Searching for the best lower bound from a fixed number of operators: 8 electrons in 6 orbitals of formyl chloride with its C–H bond stretched to 1.50 Å

Formyl chloride (CHClO, SMILES O=CCl), with its C–H bond stretched from 1.10 to 1.50 Å. It lies in the xy plane. Bond lengths in Å: O–C 1.18. We keep 8 electrons in 6 localized RHF/6-31G orbitals, and freeze the other 24. Filled in the mean field: 1 = πz(O–C), 2 = p(O), 3 = σ(C–H), 4 = pz(Cl). Empty: 5 = σ*(C–H), 6 = πz*(O–C).

Let a_p and b_p remove an up and a down electron from orbital p, and E_pq = a_p†a_q + b_p†b_q. Then H = Σ h_pq E_pq + ½ Σ (pq|rs) (E_pq E_rs − δ_qr E_ps) is defined by these rounded integrals, with h_pq = h_qp and (pq|rs) = (qp|rs) = (rs|pq). Any others are set to zero. That can drop small repulsion integrals, apart from their mean field, which we add to h. With that and the rounding, this H is only a model of the active space. Energies are in millihartree.
h11 = −3426, h22 = −3427, h33 = −2979, h44 = −2377, h55 = −2425, h66 = −3006, h14 = −26, h16 = −155, h23 = −147, h25 = 111, h35 = −384, h46 = 186
(11|11) = 585, (11|22) = 576, (11|33) = 339, (11|44) = 228, (11|55) = 336, (11|66) = 529, (22|22) = 724, (22|33) = 293, (22|44) = 213, (22|55) = 307, (22|66) = 489, (33|33) = 590, (33|44) = 236, (33|55) = 550, (33|66) = 410, (44|44) = 513, (44|55) = 231, (44|66) = 268, (55|55) = 560, (55|66) = 393, (66|66) = 549
(12|12) = 26, (13|13) = 15, (15|15) = 9, (16|16) = 164, (23|23) = 7, (25|25) = 30, (26|26) = 14, (35|35) = 156, (36|36) = 36, (46|46) = 22, (56|56) = 22
(11|14) = −13, (11|16) = 94, (11|23) = 23, (11|25) = −47, (11|35) = 84, (11|46) = −54, (22|14) = −23, (22|16) = 155, (22|23) = 23, (22|25) = −86, (22|35) = 58, (22|46) = −48, (33|14) = 17, (33|16) = −91, (33|25) = 47, (33|35) = 40, (33|46) = −34, (44|16) = −36, (44|35) = 36, (44|46) = 53, (55|14) = 13, (55|16) = −70, (55|25) = 46, (55|46) = −31, (66|23) = 22, (66|25) = −20, (66|35) = 115, (66|46) = −51
(12|26) = 16, (12|56) = −6, (13|15) = 10, (13|36) = −22, (13|56) = −16, (14|16) = −28, (14|25) = 8, (14|35) = 7, (15|36) = −15, (15|56) = −12, (16|25) = −49, (16|35) = −38, (23|35) = 26, (25|35) = −11, (34|36) = −7, (35|46) = −14, (36|56) = 26

E₀ is the lowest energy of this finite-basis H for 8 electrons with total spin 0. ⟨H⟩ is linear in the moments γ_pq = ⟨E_pq⟩ and Γ(pq|rs) = ⟨E_pq E_rs⟩ − δ_qr γ_ps, the spin-free one- and two-electron reduced density matrices (RDMs). As H is real, we can take the state to be real, with γ_pq = γ_qp and Γ(pq|rs) = Γ(rs|pq) = Γ(qp|sr). Minimizing ⟨H⟩ over all values of the moments that meet a chosen set of necessary conditions is a semidefinite program, and gives a lower bound (the variational 2-RDM method, or bootstrap).

Our operators are the excitations E_pq, the triplet excitations M_pq = √6 b_p†a_q, the singlet pairs S_pq = b_q a_p + b_p a_q, the triplet pairs T_pq = √6 a_q a_p, the hole pairs S† and T†, and c_p = √2 a_p and c†. The square roots only clear fractions. Averaging a state over all directions of its spin leaves γ and Γ unchanged, so we always do so, for trial states too. Then γ and Γ determine the averages of our operators' products. Normal ordering gives
⟨E_pq†E_rs⟩ = δ_pr γ_qs + Γ(qp|rs)
⟨M_pq†M_rs⟩ = 3δ_pr γ_qs − Γ(qp|rs) − 2Γ(qs|rp)
⟨S_pq†S_rs⟩ = Γ(pr|qs) + Γ(ps|qr)

The N-representability conditions that we impose are:
- Sum rules, two for the number of electrons and one for the total spin: Σ γ_pp = 8, Σ_r Γ(pq|rr) = 7γ_pq and Σ_r Γ(pr|rq) = −2γ_pq.
- Box bounds: 0 ≤ γ_pp ≤ 2, 0 ≤ Γ(pp|qq) ≤ 4, and any other γ is within ±1 and Γ within ±2.
- ⟨A†A⟩ ≥ 0 for each single operator A above.
- The square O†O has ⟨O†O⟩ ≥ 0 for every real combination O of the operators in a chosen basis, so that their moment matrix ⟨A†B⟩ is positive semidefinite. It has a block for each type of operator, and the constant 1 counts as type E. Complete blocks give the P (S, T), Q (S†, T†) and G (E, M) conditions.

This H is small enough to diagonalize, so we do that first. To make a trial state, we take the main kets of the exact lowest state, and optimize and round their amplitudes. This trial state, which we don't normalize, gives an upper bound. In its kets, pq creates the singlet pair a_p†b_q† + a_q†b_p†, and pp creates a_p†b_p†.
ψ = 200|11 22 33 44⟩ − 38|22 33 44 66⟩ − 29|11 22 44 55⟩ + 8|16 25 33 44⟩ − 7|16 22 33 44⟩ − 6|13 22 44 56⟩ + 6|22 44 55 66⟩ − 5|11 22 44 66⟩ − 5|11 23 44 55⟩ + 4|11 25 33 44⟩ − 4|11 33 44 55⟩ − 3|11 22 33 66⟩ − 3|11 22 35 44⟩ + 3|25 33 44 66⟩ + 2|11 22 35 46⟩ − 2|14 22 33 66⟩ + 2|16 22 44 55⟩ + 2|22 35 44 66⟩ − |16 33 44 55⟩
Its energy is U ≈ −14629.243, and its correlation energy, counted from its first ket, is 67. The orbitals hold 1.92, 1.99, 1.95, 2.00, 0.06 and 0.08 electrons. By the gap we mean U minus the lower bound, and by a gain or loss a rise or fall of the lower bound. We also solve with complete blocks beforehand, and use that bound and E₀ to judge our progress and decide when to stop.

We start with these operators in the basis:
Complete blocks: S†, T†
The bound is then −14778.9.

We may add 11 operators, and want the smallest gap. We first choose them greedily. At each step we look for single operators or small groups that would rule out the current minimizer, and shortlist them, mainly by cheap estimates that use ψ. We try each candidate by solving again, and keep the one that raises the bound most per operator. Those that we show or work through are picked afterwards: the winner, and a sample that favours large gains and violations. Choices are made before rounding, and ties or very near ties are broken arbitrarily. Gains, losses and computed bounds follow from the rounded gaps, so a very small gain or loss shows as zero. Moments, matrix entries, weights and other diagnostics are each rounded from unrounded values, so they can disagree in the last digits, or show as zero when small. Numbers are computed in floating point unless they are called proved. Proved bounds are rounded outwards, and the windows between them come from the printed numbers, as do percentages. By the minimizer we mean the optimal moments, taken near their analytic centre if they aren't unique.

In tables, O combines the new operators, and perhaps some already in the basis, so that its square has a negative average at the minimizer.

Steps 1 to 3, showing only what we keep:
step | gap | add | O | ⟨O†O⟩ | in ψ | gain
1 | 149.7 | S55, S66 | S55 + S66 | −6.7 | 0.26 | 25.2
2 | 124.5 | S35 | S35 − S55 | −1.0 | 0.08 | 19.0
3 | 105.5 | S25 | S55 + 0.9 S25 | −0.82 | 0.13 | 15.9

The dual solution is a certificate: it writes ⟨H⟩ as the bound plus nonnegative terms, such as weighted squares. A term's slack is its value in ψ, so the slacks add up to the gap and show where the bound, or ψ, falls short. In a tight certificate, an operator's square can therefore have a large weight only if the operator nearly annihilates ψ. A certificate's split into squares isn't unique, so squares that we quote in different places can come from different splits. If a square averages to −v at the minimizer, forcing it up to zero should raise the bound by about kv²/2, where k is its stiffness. A new operator often gains more than that, since it allows other squares too. One extra solve gives the stiffness of every square: 1/k = gᵀ(∇²Φ)⁻¹g, where g is the gradient of that average with respect to the independent moments, and Φ = −μ Σ log det is the interior-point solver's barrier, summed over the blocks and scalar inequalities, at the central path's point with μ = gap/200.

Step 4. The gap is 89.6. We try 14 candidates, and show 9.
Terms with most slack, taking at most one from each block: the square of S15† + 0.48 S13† − 0.45 S36† − 0.43 S56† + … with weight 79 has 25; the square of T12† + 0.55 T13† − 0.34 T34† + 0.3 T36† + … with weight 75 has 24.
(a) The minimizer has Γ(16|55) = 0.19 (0.00 in ψ; coefficient −140 in ⟨H⟩, counting every term with this moment), Γ(55|66) = 0.27 (0.01 in ψ), Γ(15|56) = 0.13 (0.00 in ψ; coefficient −24 in ⟨H⟩), γ55 = 0.15, Γ(11|55) = 0.10, Γ(15|51) = 0.01 and Γ(56|65) = −0.10. For O = M65 + 0.8 M15,
⟨O†O⟩ = [3γ55 − 2Γ(55|66) − Γ(56|65)] + 0.64[3γ55 − 2Γ(11|55) − Γ(15|51)] − 1.6[Γ(15|56) + 2Γ(16|55)] = 0.01 + 0.15 − 0.82 = −0.66, against 0.15 in ψ.
Adding M15 and M65 would give the enlarged matrix the lowest eigenvalue −0.39, whose eigenvector's square has stiffness 65, which suggests a gain of 4.9. They gain 6.2.
(b) The minimizer has Γ(56|56) = −0.082 (0.01 in ψ; coefficient 22 in ⟨H⟩), Γ(16|16) = −0.47 (−0.36 in ψ; coefficient 164 in ⟨H⟩), Γ(11|11) = 1.82, Γ(15|15) = −0.01, Γ(55|55) = 0.05 and Γ(66|66) = 0.14. For O = S66 + 0.8 S55 + 0.3 S11,
⟨O†O⟩ = 2Γ(66|66) + 1.28Γ(55|55) + 0.18Γ(11|11) + 3.2Γ(56|56) + 1.2Γ(16|16) + 0.96Γ(15|15) = 0.280 + 0.064 + 0.328 − 0.262 − 0.564 − 0.010 = −0.164, against 0.13 in ψ.
Adding S11 would give eigenvalue −0.12 and stiffness 170, so we expect 1.2. It gains 1.6.
(c) The minimizer has Γ(35|35) = −0.42 (−0.28 in ψ; coefficient 156 in ⟨H⟩), Γ(33|33) = 1.89 and Γ(36|36) = −0.09. For O = S55 + 0.5 S66 + 0.2 S33,
⟨O†O⟩ = 2Γ(55|55) + 0.5Γ(66|66) + 0.08Γ(33|33) + 2Γ(56|56) + 0.8Γ(35|35) + 0.4Γ(36|36) = 0.10 + 0.07 + 0.15 − 0.16 − 0.34 − 0.04 = −0.22, against 0.050 in ψ.
Adding S33 would give eigenvalue −0.17 and stiffness 420, so we expect 6.1. It gains 8.8.
Gains from other candidates: E16, E35 and E61 → 8.5; E25, E35 and E61 → 13.7; S11 and S16 → 12.8; S15, S36 and S56 → 12.1; S16 → 6.2; S46 → 0.2.
We keep S33, which takes a singlet pair from σ(C–H). To see why S55 and S33 go together, note that S55|11 22 44 55⟩ = S33|11 22 33 44⟩. These kets have amplitudes −29 and 200 in ψ, so they cancel in S55 + 0.14 S33. Its square averages to 0.0073 in ψ, against 0.089 for S55 alone. The new certificate has S33 in the square of S55 − 0.34 S35 + 0.28 S25 + 0.16 S33 + …, with weight 84, and its cross terms with S33 supply 53 of the coefficient 156 of Γ(35|35) in ⟨H⟩.

Step 5. The gap is 80.8. We try 13 candidates, and show 7.
(a) The minimizer has Γ(25|35) = −0.14 (0.05 in ψ; coefficient −22 in ⟨H⟩) and Γ(35|55) = 0.040 (0.006 in ψ; coefficient 0 in ⟨H⟩). For A = S55, B = S35, C = S23 and D = S33,
⟨A†A⟩ = 2Γ(55|55) = 0.160
⟨A†B⟩ = 2Γ(35|55) = 0.080, ⟨B†B⟩ = Γ(33|55) + Γ(35|53) = 0.07
⟨A†C⟩ = 2Γ(25|35) = −0.28, ⟨B†C⟩ = Γ(23|35) + Γ(25|33) = 0.14, ⟨C†C⟩ = Γ(22|33) + Γ(23|32) = 1.89
⟨A†D⟩ = 2Γ(35|35) = −0.67, ⟨B†D⟩ = 2Γ(33|35) = −0.18, ⟨C†D⟩ = 2Γ(23|33) = −0.02, ⟨D†D⟩ = 2Γ(33|33) = 3.82
So O = A − 0.7B + 0.2C + 0.1D has ⟨O†O⟩ = −0.065, against 0.12 in ψ.
Adding S23 would give eigenvalue −0.051 and stiffness 620, so we expect 0.8. It gains 2.4.
(b) The minimizer has Γ(16|66) = −0.11 (0.02 in ψ; coefficient 0 in ⟨H⟩), Γ(11|11) = 1.83, Γ(11|16) = −0.13, Γ(11|66) = 0.02, Γ(16|16) = −0.49, Γ(16|61) = 0.00 and Γ(66|66) = 0.16. For O = S16 + 0.9 S66 + 0.3 S11,
⟨O†O⟩ = [Γ(11|66) + Γ(16|61)] + 1.62Γ(66|66) + 0.18Γ(11|11) + 3.6Γ(16|66) + 1.2Γ(11|16) + 1.08Γ(16|16) = 0.02 + 0.26 + 0.33 − 0.40 − 0.16 − 0.53 = −0.48, against 0.069 in ψ.
Adding S11 and S16 would give eigenvalue −0.29 and stiffness 180, so we expect 7.6. They gain 10.6, and separately they gain 1.4 and 4.3.
Gains from other candidates: E25, E35 and E61 → 15.2; M15 and M65 → 4.1; M16, M61 and M66 → 7.4; S16 → 4.3; S22 → 0.9.
We keep S11 and S16. Note that S66|22 33 44 66⟩ = S11|11 22 33 44⟩. These kets have amplitudes −38 and 200 in ψ, so they cancel in S66 + 0.19 S11. Its square averages to 0.0073 in ψ, against 0.14 for S66 alone. The new certificate has S11 in the square of S16 + 0.94 S66 + 0.45 S35 + 0.28 S11 + …, with weight 27, and its cross terms with S11 supply 28 of the coefficient 164 of Γ(16|16) in ⟨H⟩.

Step 6. The gap is 70.2. We try 13 candidates, and show 7.
Slack in each block or other part of the certificate, leaving out any that rounds to zero: single operators 1, S 2, S† 30, T† 37.
(a) The minimizer has Γ(16|35) = 0.64 (0.06 in ψ; coefficient −76 in ⟨H⟩), Γ(16|25) = 0.58 (0.15 in ψ; coefficient −98 in ⟨H⟩), γ11 = 1.88, γ55 = 0.14, Γ(16|61) = −0.02, Γ(25|52) = −0.02, Γ(25|53) = 0.03 and Γ(35|53) = −0.08. For O = E35 + 0.7 E25 − 0.5 E61,
⟨O†O⟩ = [γ55 + Γ(35|53)] + 0.49[γ55 + Γ(25|52)] + 0.25[γ11 + Γ(16|61)] + 1.4Γ(25|53) − Γ(16|35) − 0.7Γ(16|25) = 0.06 + 0.06 + 0.47 + 0.04 − 0.64 − 0.41 = −0.42, against 0.37 in ψ.
Adding E25, E35 and E61 would give eigenvalue −0.24 and stiffness 400, so we expect 12. They gain 14.5.
(b) The minimizer has Γ(35|55) = 0.05 (0.01 in ψ; coefficient 0 in ⟨H⟩) and Γ(25|33) = 0.45 (0.05 in ψ; coefficient 94 in ⟨H⟩). For A = S35, B = S55, C = S23 and D = S33,
⟨A†A⟩ = Γ(33|55) + Γ(35|53) = 0.077
⟨A†B⟩ = 2Γ(35|55) = 0.100, ⟨B†B⟩ = 2Γ(55|55) = 0.221
⟨A†C⟩ = Γ(23|35) + Γ(25|33) = 0.22, ⟨B†C⟩ = 2Γ(25|35) = −0.25, ⟨C†C⟩ = Γ(22|33) + Γ(23|32) = 1.85
⟨A†D⟩ = 2Γ(33|35) = −0.14, ⟨B†D⟩ = 2Γ(35|35) = −0.72, ⟨C†D⟩ = 2Γ(23|33) = −0.02, ⟨D†D⟩ = 2Γ(33|33) = 3.84
So O = A − B − 0.2C − 0.1D has ⟨O†O⟩ = −0.094, against 0.12 in ψ.
Adding S23 would give eigenvalue −0.056 and stiffness 610, so we expect 1.0. It gains 2.6.
Gains from other candidates: E16, E52 and E53 → 10.2; E16 and E53 → 1.2; M46 and M66 → 1.0; S22 → 0.7; S46 → 0.7.
We keep E25, E35 and E61.

Step 7. The gap is 55.7. We try 21 candidates, and show 8.
Terms with most slack: the square of T26† − T34† + 0.89 T15† + 0.88 T12† + … with weight 12 has 12; the square of E25 + 0.88 E35 − 0.38 E61 with weight 62 has 11.
(a) The minimizer has Γ(16|25) = 0.54 (0.15 in ψ; coefficient −98 in ⟨H⟩), γ11 = 1.89, γ55 = 0.16, γ66 = 0.15, Γ(16|16) = −0.46, Γ(16|52) = 0.00, Γ(16|61) = −0.04 and Γ(25|52) = 0.04. For O = E16 − 0.9 E25 + 0.5 E61,
⟨O†O⟩ = [γ66 + Γ(16|61)] + 0.81[γ55 + Γ(25|52)] + 0.25[γ11 + Γ(16|61)] − 1.8Γ(16|52) + Γ(16|16) − 0.9Γ(16|25) = 0.11 + 0.16 + 0.46 + 0.00 − 0.46 − 0.49 = −0.22, against 0.15 in ψ.
Adding E16 would give eigenvalue −0.15 and stiffness 630, so we expect 7.1. It gains 10.7.
(b) The minimizer has Γ(46|66) = 0.084 (0.00 in ψ; coefficient −102 in ⟨H⟩), Γ(11|11) = 1.89, Γ(14|16) = −0.02, Γ(16|16) = −0.460, Γ(44|66) = 0.29, Γ(46|64) = −0.14 and Γ(66|66) = 0.154. For O = S66 − 0.8 S46 + 0.2 S11,
⟨O†O⟩ = 2Γ(66|66) + 0.64[Γ(44|66) + Γ(46|64)] + 0.08Γ(11|11) − 3.2Γ(46|66) + 0.8Γ(16|16) − 0.64Γ(14|16) = 0.308 + 0.096 + 0.151 − 0.269 − 0.368 + 0.013 = −0.069, against 0.064 in ψ.
Adding S46 would give eigenvalue −0.075 and stiffness 180, so we expect 0.5. It gains 1.2.
Gains from other candidates: E22 → 4.3; E41 → 0.7; E55 → 0.9; E64 → 0.6; E66 → 0.5; S23 → 1.4.
We keep E16, which moves an electron from πz*(O–C) to πz(O–C).

With 11 operators added, the bound is −14674.2 and the gap is 45.0.

Later choices can make earlier ones redundant, so we next try swaps. We take out each of the added operators in turn, try up to 20 likely others in its place, and list the best of them. For up to seven rounds we make the best swap, unless it gains very little. After the first round, a table may show only the best swap and a random sample of the others.

Swap 1. The gap is 45.0.
Slack by part: single operators 1.0, E 9.4, S 2.1, S† 19.3, T† 13.2.
take out | gap without it | put in | gap then
E16 | 55.7 | E22 | 51.4
E25 | 61.0 | E52 | 48.3
E35 | 60.3 | E53 | 51.4
E61 | 70.2 | E53 | 64.9
S11 | 50.5 | E22 | 40.0
S16 | 54.6 | E55 | 42.6
S25 | 68.6 | E55 | 41.8
S33 | 54.4 | E52 | 44.4
S35 | 79.8 | E55 | 66.9
S55 | 110.5 | E55 | 77.4
S66 | 69.6 | E55 | 61.0
Without S11, the minimizer has Γ(16|25) = 0.50 (0.15 in ψ; coefficient −98 in ⟨H⟩) and Γ(16|22) = −0.40 (−0.11 in ψ; coefficient 310 in ⟨H⟩). For A = E25, B = E16, C = E61 and D = E22,
⟨A†A⟩ = γ55 + Γ(25|52) = 0.18
⟨A†B⟩ = Γ(16|52) = −0.09, ⟨B†B⟩ = γ66 + Γ(16|61) = 0.12
⟨A†C⟩ = Γ(16|25) = 0.50, ⟨B†C⟩ = Γ(16|16) = −0.43, ⟨C†C⟩ = γ11 + Γ(16|61) = 1.85
⟨A†D⟩ = γ25 + Γ(22|25) = 0.54, ⟨B†D⟩ = Γ(16|22) = −0.40, ⟨C†D⟩ = Γ(16|22) = −0.40, ⟨D†D⟩ = γ22 + Γ(22|22) = 3.71
So O = A − 0.9B − 0.5C − 0.3D has ⟨O†O⟩ = −0.31, against 0.40 in ψ.
We swap S11 for E22.

Swap 2. The gap is 40.0.
take out | gap without it | put in | gap then
E35 | 59.7 | E53 | 49.6
E61 | 76.5 | S11 | 70.2
S16 | 49.3 | E55 | 38.9
S25 | 63.1 | E55 | 38.1
S66 | 75.0 | E55 | 64.1
Without S25, the minimizer has Γ(25|55) = −0.37 (0.00 in ψ; coefficient 92 in ⟨H⟩), γ55 = 0.11, Γ(25|52) = 0.07 and Γ(55|55) = 0.06. For O = E25 + E55,
⟨O†O⟩ = [γ55 + Γ(25|52)] + [γ55 + Γ(55|55)] + 2Γ(25|55) = 0.18 + 0.17 − 0.74 = −0.39, against 0.11 in ψ.
We swap S25 for E55.

Swap 3. The gap is 38.1.
Terms with most slack: the square of E16 − 0.8 E25 − 0.4 E35 − 0.37 E55 + … with weight 118 has 7; the square of S13† − 0.64 S36† − 0.32 S45† + 0.29 S26† + … with weight 68 has 6; the square of T13† − 0.83 T34† + 0.63 T12† + 0.56 T36† + … with weight 38 has 3.7.
The off-diagonal moments that lower the minimizer's energy most, relative to ψ, are Γ(16|35) = 0.32 (0.06 in ψ; coefficient −76 in ⟨H⟩), Γ(35|35) = −0.38 (−0.28 in ψ; coefficient 156 in ⟨H⟩) and γ46 = −0.04 (0.00 in ψ; coefficient 372 in ⟨H⟩).
take out | gap without it | put in | gap then
E22 | 44.7 | 1 | 38.6
E55 | 63.1 | S25 | 40.0
E61 | 79.3 | S11 | 71.7
S16 | 40.9 | E33 | 32.0
S33 | 45.5 | E33 | 36.9
S55 | 76.3 | E53 | 61.8
Without S16, the minimizer has Γ(16|22) = −0.15 (−0.11 in ψ; coefficient 310 in ⟨H⟩) and Γ(16|16) = −0.42 (−0.36 in ψ; coefficient 164 in ⟨H⟩). For A = E16, B = E22, C = E33 and D = E61,
⟨A†A⟩ = γ66 + Γ(16|61) = 0.114
⟨A†B⟩ = Γ(16|22) = −0.150, ⟨B†B⟩ = γ22 + Γ(22|22) = 3.902
⟨A†C⟩ = Γ(16|33) = −0.076, ⟨B†C⟩ = Γ(22|33) = 3.764, ⟨C†C⟩ = γ33 + Γ(33|33) = 3.835
⟨A†D⟩ = Γ(16|16) = −0.422, ⟨B†D⟩ = Γ(16|22) = −0.150, ⟨C†D⟩ = Γ(16|33) = −0.076, ⟨D†D⟩ = γ11 + Γ(16|61) = 1.90
So O = A + 0.4B − 0.4C + 0.24D has ⟨O†O⟩ = −0.019, against 0.032 in ψ.
We swap S16 for E33.

Swap 4. The gap is 32.0.
take out | gap without it | put in | gap then
E16 | 63.1 | S16 | 58.3
E22 | 43.0 | 1 | 33.7
E25 | 73.6 | S25 | 57.1
E33 | 40.9 | E53 | 36.1
E35 | 52.4 | E53 | 41.6
E55 | 68.0 | S25 | 48.7
E61 | 80.4 | E53 | 71.5
S33 | 38.7 | E53 | 33.9
S35 | 56.4 | E53 | 39.8
S55 | 66.8 | E53 | 54.5
S66 | 55.2 | S11 | 51.7
These swaps would gain very little, if anything, so we stop.

A greedy search favours the blocks that it has already opened. So for each block that lacks more than 6 operators at the start, we also try filling it first, and using the others only once it stops gaining. In both stages we undo any last steps that gain little per operator. These are the operators picked, with the gap after each:
Block E first: E56 and E65 → 127.1; E35, E55 and E66 → 106.7; E16, E25 and E61 → 59.2; E53 → 47.0; E36 → 39.8; E11 → 34.1.
Block M first: M56 and M65 → 124.5; M15 → 109.5; M36 → 98.6; M25 and M55 → 79.2; M35 → 69.8; M53 → 66.1; M63 → 61.5; M45 → 59.8; M13 → 58.9.
Block S first: S55 and S66 → 124.5; S35 → 105.5; S25 → 89.6; S33 → 80.8; S11 and S16 → 70.2; S23 → 67.6; E25, E35 and E61 → 54.3.
Block T first: we find no operator or small group in it that is worth adding.
We also try a beam search, with a tighter shortlist. It extends each basis by only its most promising candidates, and keeps the best four such bases of each size, counting those with equal gaps as one. It picks these, with the gap after each: S55 and S66 → 124.5; S25, S33 and S35 → 80.8; E25, E35 and E61 → 65.6; E16, E22 and E55 → 38.9.

We can also work downwards, by completing blocks and then repeatedly dropping the new operators that the certificate needs least, until few enough are left:
blocks completed | new operators | gap with them all | left after pruning | gap
E | 37 | 8.97 | E11, E16, E25, E33, E35, E52, E53, E55, E61, E65, E66 | 44.4
all | 121 | 4.29 | E11, E16, E25, E33, E35, E52, E53, E55, E61, E65, E66 | 44.4
We also try completing block M, block S or block T, but even that doesn't beat the greedy choice, so we don't prune them.

The best choice that we kept is E16, E22, E25, E33, E35, E55, E61, S33, S35, S55 and S66, with a gap of 32.0 against the greedy 45.0. It has 8 operators in common with the greedy choice.

Completing every block, which gives all of P, Q and G, would leave a gap of 4.29. Adding the T1 and T2 conditions as well, ⟨O†O + OO†⟩ ≥ 0 for every cubic O, would leave 0.634.

The sum-of-squares certificate for the conditions that we chose, rounded to rational numbers and verified in exact arithmetic, proves E₀ ≥ −14661.3. These are some of its main squares:
weight | operator | slack
156 | S33† − 0.32 S35† + 0.2 S55† − 0.1 S23† + … | 1.5
111 | S35 − 0.59 S55 + 0.11 S66 − 0.07 S33 | 1.4
106 | E16 − 0.87 E25 + 0.52 E22 − 0.49 E55 + … | 4.9
105 | S11† + 0.51 S16† + 0.2 S66† − 0.13 S46† + … | 0.4
40 | T26† − 0.71 T15† + 0.47 T36† − 0.12 T24† + … | 1.8
17 | S55 + 0.64 S66 + 0.19 S33 | 1.2
Note that S33†|11 22 44 55⟩ = S55†|11 22 33 44⟩. These kets have amplitudes −29 and 200 in ψ, so they cancel in S33† + 0.14 S55†. Its square averages to 0.0027 in ψ, against 0.085 for S33† alone.
Since S35 takes an electron from the nearly empty σ*(C–H), it nearly annihilates ψ, and its square averages to only 0.013 there.
Since E25 puts an electron into the nearly full p(O), it nearly annihilates ψ, and its square averages to only 0.016 there.

With the trial state, we have proved −14661.3 ≤ E₀ ≤ −14629.2, a window of 32.1, or 48% of ψ's correlation energy. Our earlier diagonalization gave E₀ ≈ −14629.8, so the lower bound is off by 31.5 and the upper by 0.6.